⁶⁹Ni in the p3/2–f5/2–p1/2–g9/2 shell model with a Gaussian force, spin 7/2

⁶⁹Ni is modelled as 13 neutrons outside an inert ⁵⁶Ni core, in the finite basis of the orbits 1p3/2, 0f5/2, 1p1/2 and 0g9/2 at ε = 0, 0.8, 1.1 and 3.5 MeV. They interact only through the force v exp(−r₁₂²/b²), for oscillator orbitals of length b, with v = −24 MeV in spin singlets and 0 MeV in triplets. Bound E, the lowest of the 3,797 levels with spin I = 7/2 and either parity.

Bounds are rounded outwards (lower ones down, upper ones up). Gaps come from the printed numbers, and each set of other percentages is rounded to sum to 100%, counting any unlisted rest.

Some diagonal elements of the interaction V, in MeV:
f5/2–f5/2, J = 0, 2, 4: −1.19, −0.48, −0.20
f5/2–p1/2, J = 2, 3: −0.57, −0.08
f5/2–g9/2, J = 2…7: −0.02, −0.12, −0.03, −0.30, −0.03, −1.14
p1/2–p1/2, J = 0: −0.74
p1/2–g9/2, J = 4, 5: −0.04, −0.45
g9/2–g9/2, J = 0, 2, 4, 6, 8: −1.33, −0.65, −0.33, −0.20, −0.15
Between J = 0 pairs in p3/2, f5/2, p1/2, g9/2, V ≈ [−1.47, −0.46, −1.04, −0.55; −0.46, −1.19, −0.32, −1.11; −1.04, −0.32, −0.74, −0.39; −0.55, −1.11, −0.39, −1.33].

Average over all determinants of (p3/2)⁴ (f5/2)⁶ (p1/2)² (g9/2)¹. Pair counts times means of the unrounded V are 6·(−0.636) for p3/2–p3/2, 24·(−0.310) for p3/2–f5/2, 8·(−0.585) for p3/2–p1/2, 4·(−0.244) for p3/2–g9/2, 15·(−0.360) for f5/2–f5/2, 12·(−0.284) for f5/2–p1/2, 6·(−0.366) for f5/2–g9/2, 1·(−0.737) for p1/2–p1/2 and 2·(−0.266) for p1/2–g9/2. With Σε = 10.5, this centroid, taken without regard to spin, is −18.69.

H is the sum over 78 pairs of V + (ε₁ + ε₂)/12, whose lowest eigenvalues are at least −2.958 (J = 0⁺), −1.668 (J = 2⁺), −1.230 (J = 0⁺) and −0.780 (J = 7⁻). So E ≥ 78·(−2.958) ≥ −230.73. By Sasaki's bound one pair state holds at most (13 − 1)/2 = 6 pairs, so filling the multiplets gives E ≥ 6·(−2.958) + 30·(−1.668) + 6·(−1.230) + 36·(−0.780) ≥ −103.25.

Minimizing ⟨H⟩ over two-body density matrices that obey necessary conditions gives a lower bound. Coupled to good angular momentum, the matrix has 65 entries, with ⟨I²⟩ = 63/4 (which fixes the spin only on average). D, Q and G require ⟨O†O⟩ ≥ 0 for O = aa, a†a† and a†a, and T1 and T2 require ⟨O†O + OO†⟩ ≥ 0 for a†a†a† and a†a†a, in blocks labelled by the rank and parity of O. Where a row's optimum clearly violates a block not yet imposed, one is named.
conditions | blocks, largest size | E ≥ | gap | violated eigenvalue | time
D | 13, 6 | −175.42 | 5015% | G(1⁺): −15 | 30 ms
DQ | 26, 6 | −70.09 | 1692% | G(1⁺): −3.5 | 50 ms
DG | 29, 9 | −20.50 | 128% | Q(0⁺): −0.27 | 80 ms
DQG | 42, 9 | −20.01 | 113% | T2(1/2⁺): −0.028 | 90 ms
+T1 | 63, 16 | −19.78 | 105% | T2(5/2⁺): −0.015 | 0.2 s
+T2 | 88, 50 | −19.66 | 102% | – | 1 s
From above, diagonalization in the better parity sector (15,165 states, 5 s) gives −16.44. So −19.66 ≤ E ≤ −16.44 MeV, with the lower bound from the +T2 row, whose own certificate isn't printed. Gaps to that upper bound are shares of 3.17 MeV, the depth of V's lowest eigenvalue.

In the trial state, the DQG certificate's squares make up its gap of 3.57 MeV (G 72%, Q 19%, D 9%). Of its 16 G blocks, these matter most. Listed, from unrounded values, are the lowest eigenvalue at the DQ optimum, the MeV lost if the block is dropped, its squares' value in the trial state, and the main transitions in its leading square.
block | eigenvalue | loss | value | transitions
(1⁺) | −3.52 | 0.96 | 0.76 | 26% p3/2→p3/2, 25% f5/2→p3/2, 21% f5/2→f5/2
(2⁻) | −2.35 | 0.75 | 0.12 | 96% g9/2→f5/2
(3⁺) | −3.25 | 0.28 | 1.11 | 32% f5/2→p1/2, 32% f5/2→f5/2, 14% p1/2→f5/2
(4⁻) | −1.70 | 0.12 | 0.08 | 46% g9/2→p1/2, 31% g9/2→p3/2, 21% g9/2→f5/2
(3⁻) | −1.64 | 0.12 | 0.15 | 57% g9/2→f5/2, 41% g9/2→p3/2
(2⁺) | −3.38 | 0.031 | 0.15 | 30% f5/2→p3/2, 23% p1/2→p3/2, 17% p3/2→p1/2
(5⁻) | −1.70 | 0.014 | 0.05 | 62% g9/2→f5/2, 28% g9/2→p1/2, 7% g9/2→p3/2

The orbits' occupations (uncertified), and the number of pairs in the fullest J = 0 state:
optimum | p3/2 | f5/2 | p1/2 | g9/2 | pairs
DQ | 2.14 | 3.03 | 0.99 | 6.83 | 21.83
DQG | 3.93 | 5.82 | 1.96 | 1.29 | 1.16
+T1 | 3.94 | 5.72 | 1.95 | 1.38 | 1.25
+T2 | 3.94 | 5.75 | 1.95 | 1.36 | 1.22
diagonalization | 3.98 | 4.96 | 1.97 | 2.09 | 1.00

The lowest level of each of these spins, with the same H, has these two lower bounds and upper bound:
I | DQG | +T2 | E ≤
1/2 | −20.19 | −19.93 | −16.78
3/2 | −20.16 | −19.88 | −16.39
5/2 | −20.10 | −19.80 | −17.30
7/2 | −20.01 | −19.66 | −16.44
9/2 | −19.89 | −19.49 | −19.20
11/2 | −19.74 | −19.27 | −16.25
13/2 | −19.55 | −18.99 | −16.39
These figures can't order I = 1/2, 3/2, 5/2, 7/2 or 11/2 against I = 9/2. Above the I = 9/2 level, I = 13/2 lies at 0.21 to 3.10 MeV. A mixture of the I = 1/2 and 9/2 trial states has the same ⟨I²⟩ as I = 7/2 and an energy of at most −18.29, so no further positivity condition could lift that spin's bound above that energy.